Charge transfer with three strictly correlated electrons on 7 sites of a triangular lattice

A finite lattice model has three electrons, at most one per site. Along two unit vectors at 60°, the sites are A (0,0), B (0,1), C (2,0), D (3,0), E (4,0), F (2,1), G (4,1):

  A   C D E
   B   F   G

The Coulomb pair energy 100/r is rounded to w = 100, 58, 50, 38, 33, 28, 25, 22 at squared distances r² = 1, 3, 4, 7, 9, 13, 16, 21. For 0 ≤ x ≤ 0.8 the mean occupations are ρ = A 1 − x, B 0.9 − x, C 0.4, D 0.3, E x, F 0.2 + x, G 0.2. A plan is a mixture of configurations (lists of occupied sites) with these means, and V(x) is the least mean repulsion of any plan.

The pair energies are
    B  C   D   E   F   G
A 100 50  33  25  38  22
B     58  38  28  50  25
C        100  50 100  38
D            100 100  58
E                 58 100
F                     50

Lower bounds. For a potential u on the sites, let c be the least of repulsion minus summed u over the 35 configurations. Averaging over a plan gives V(x) ≥ c + Σ u_i ρ_i(x), a line of slope u_E + u_F − u_A − u_B. Each u below is optimal at the stated x, and a configuration that attains c is in brackets.
1. At x = 0, u = (87, 98, 61, 24, 6, 41, 0) has c = 208 − 246 = −38 (ABC) and Σuρ = 215 − 138x, so V ≥ 177 − 138x.
2. At x = 0.8, u = (0, 15, 87, 137, 87, 107, 37) has c = 171 − 244 = −73 (ADF) and Σuρ = 118.2 + 179x, so V ≥ 45.2 + 179x.
3. Lines 1 and 2 cross at x ≈ 0.42, where u = (67, 82, 82, 65, 15, 82, 0) has c = 171 − 214 = −43 (ABD) and Σuρ = 209.5 − 52x, so V ≥ 166.5 − 52x.
4. Lines 1 and 3 cross at x ≈ 0.12, where u = (87, 98, 98, 61, 15, 78, 0) has c = 208 − 283 = −75 (ABC) and Σuρ = 248.3 − 92x, so V ≥ 173.3 − 92x.
5. Lines 2 and 3 cross at x ≈ 0.53, where u = (0, 15, 82, 82, 32, 82, 17) has c = 171 − 164 = 7 (ADF) and Σuρ = 90.7 + 99x, so V ≥ 97.7 + 99x.
6. Lines 1 and 4 cross at x ≈ 0.08, where u = (87, 98, 70, 33, 15, 50, 0) has c = 208 − 255 = −47 (ABC) and Σuρ = 223.1 − 120x, so V ≥ 176.1 − 120x.
7. Lines 3 and 4 cross at x = 0.17, where u = (71, 82, 82, 61, 15, 78, 0) has c = 171 − 214 = −43 (ABD) and Σuρ = 211.5 − 60x, so V ≥ 168.5 − 60x.
8. Lines 3 and 5 cross at x ≈ 0.46, where u = (0, 15, 82, 65, 15, 82, 0) has c = 188 − 164 = 24 (ACF) and Σuρ = 82.2 + 82x, so V ≥ 106.2 + 82x.
9. Lines 2 and 5 cross at x ≈ 0.66, where u = (0, 15, 87, 107, 57, 102, 37) has c = 171 − 209 = −38 (ADF) and Σuρ = 108.2 + 144x, so V ≥ 70.2 + 144x.
10. Lines 5 and 9 cross at x ≈ 0.61, where u = (0, 15, 87, 92, 42, 87, 22) has c = 171 − 179 = −8 (ADF) and Σuρ = 97.7 + 114x, so V ≥ 89.7 + 114x.
11. Lines 2 and 9 cross at x ≈ 0.71, where u = (0, 15, 87, 132, 82, 102, 37) has c = 171 − 234 = −63 (ADF) and Σuρ = 115.7 + 169x, so V ≥ 52.7 + 169x.

Upper bounds. At both ends, and wherever the highest line changes, a plan attains it:
x = 0: 0.3 ABC + 0.3 ABD + 0.2 ABF + 0.1 ABG + 0.1 ACG costs 0.3·208 + 0.3·171 + 0.2·188 + 0.1·147 + 0.1·110 = 177.
Lines 1 and 6, x = 0.9/18 = 0.05: 0.3 ABD + 0.25 ABF + 0.2 ABC + 0.15 ACG + 0.05 ABE + 0.05 BCG costs 0.3·171 + 0.25·188 + 0.2·208 + 0.15·110 + 0.05·153 + 0.05·121 = 170.1.
Lines 6 and 4, x = 2.8/28 = 0.1: 0.3 ABD + 0.3 ABF + 0.2 ACG + 0.1 ABC + 0.1 BCE costs 0.3·171 + 0.3·188 + 0.2·110 + 0.1·208 + 0.1·136 = 164.1.
Lines 4 and 7, x = 4.8/32 = 0.15: 0.3 ABD + 0.3 ABF + 0.2 ACG + 0.15 BCE + 0.05 ACF costs 0.3·171 + 0.3·188 + 0.2·110 + 0.15·136 + 0.05·188 = 159.5.
Lines 7 and 3, x = 2/8 = 0.25: 0.3 ABD + 0.2 AEF + 0.2 BCG + 0.15 ACF + 0.1 ABF + 0.05 BCE costs 0.3·171 + 0.2·121 + 0.2·121 + 0.15·188 + 0.1·188 + 0.05·136 = 153.5.
Lines 3 and 8, x = 60.3/134 = 0.45: 0.3 ADF + 0.2 AEF + 0.2 BCG + 0.15 BCE + 0.1 BEF + 0.05 ACF costs 0.3·171 + 0.2·121 + 0.2·121 + 0.15·136 + 0.1·136 + 0.05·188 = 143.1.
Lines 8 and 5, x = 8.5/17 = 0.5: 0.3 ADF + 0.2 AEF + 0.2 BCE + 0.1 BCG + 0.1 BEF + 0.1 CFG costs 0.3·171 + 0.2·121 + 0.2·136 + 0.1·121 + 0.1·136 + 0.1·188 = 147.2.
Lines 5 and 10, x = 8/15: 4/15 ADF + 7/30 BCE + 0.2 AEF + 1/6 CFG + 0.1 BEF + 1/30 BDG costs (4/15)·171 + (7/30)·136 + 0.2·121 + (1/6)·188 + 0.1·136 + (1/30)·121 = 150.5.
Lines 10 and 9, x = 19.5/30 = 0.65: 0.35 CEF + 0.2 AEF + 0.15 ADF + 0.15 BDG + 0.1 BEF + 0.05 CFG costs 0.35·208 + 0.2·121 + 0.15·171 + 0.15·121 + 0.1·136 + 0.05·188 = 163.8.
Lines 9 and 11, x = 17.5/25 = 0.7: 0.4 CEF + 0.2 AEF + 0.1 ADF + 0.1 BDG + 0.1 BEF + 0.1 DFG costs 0.4·208 + 0.2·121 + 0.1·171 + 0.1·121 + 0.1·136 + 0.1·208 = 171.
Lines 11 and 2, x = 7.5/10 = 0.75: 0.4 CEF + 0.2 AEF + 0.2 DFG + 0.1 BEF + 0.05 ADF + 0.05 BDE costs 0.4·208 + 0.2·121 + 0.2·208 + 0.1·136 + 0.05·171 + 0.05·166 = 179.45.
x = 0.8: 0.4 CEF + 0.2 AEF + 0.2 DFG + 0.1 BEF + 0.1 DEF costs 0.4·208 + 0.2·121 + 0.2·208 + 0.1·136 + 0.1·258 = 188.4.
Mixing neighbouring plans attains it in between, so V is exact throughout. Its greatest sag below its end-to-end chord is 40.31, and relative to that the largest gap was 63% with 2 lines, 26% with 3 or 4, 5.0% with 5 to 8, 2.9% with 9 and 0.89% with 10.

At a kink two potentials are optimal, so their difference stops a combination of counts n from fluctuating:
x | slope | in every optimal plan
0.05 | −138 → −120 | n(ABG) = 2
0.1 | −120 → −92 | n(CDF) = 1
0.15 | −92 → −60 | n(ABC) = 2
0.25 | −60 → −52 | n(DF) − n(A) = 0
0.45 | −52 → 82 | n(AB) = 1
0.5 | 82 → 99 | n(DEG) = 1
8/15 | 99 → 114 | n(DE) − n(AB) = 0
0.65 | 114 → 144 | n(ABC) = 1
0.7 | 144 → 169 | n(DE) = 1
0.75 | 169 → 179 | n(DEF) = 2
For any bias b between −52 and 82, V(x) − bx is least at x = 0.45.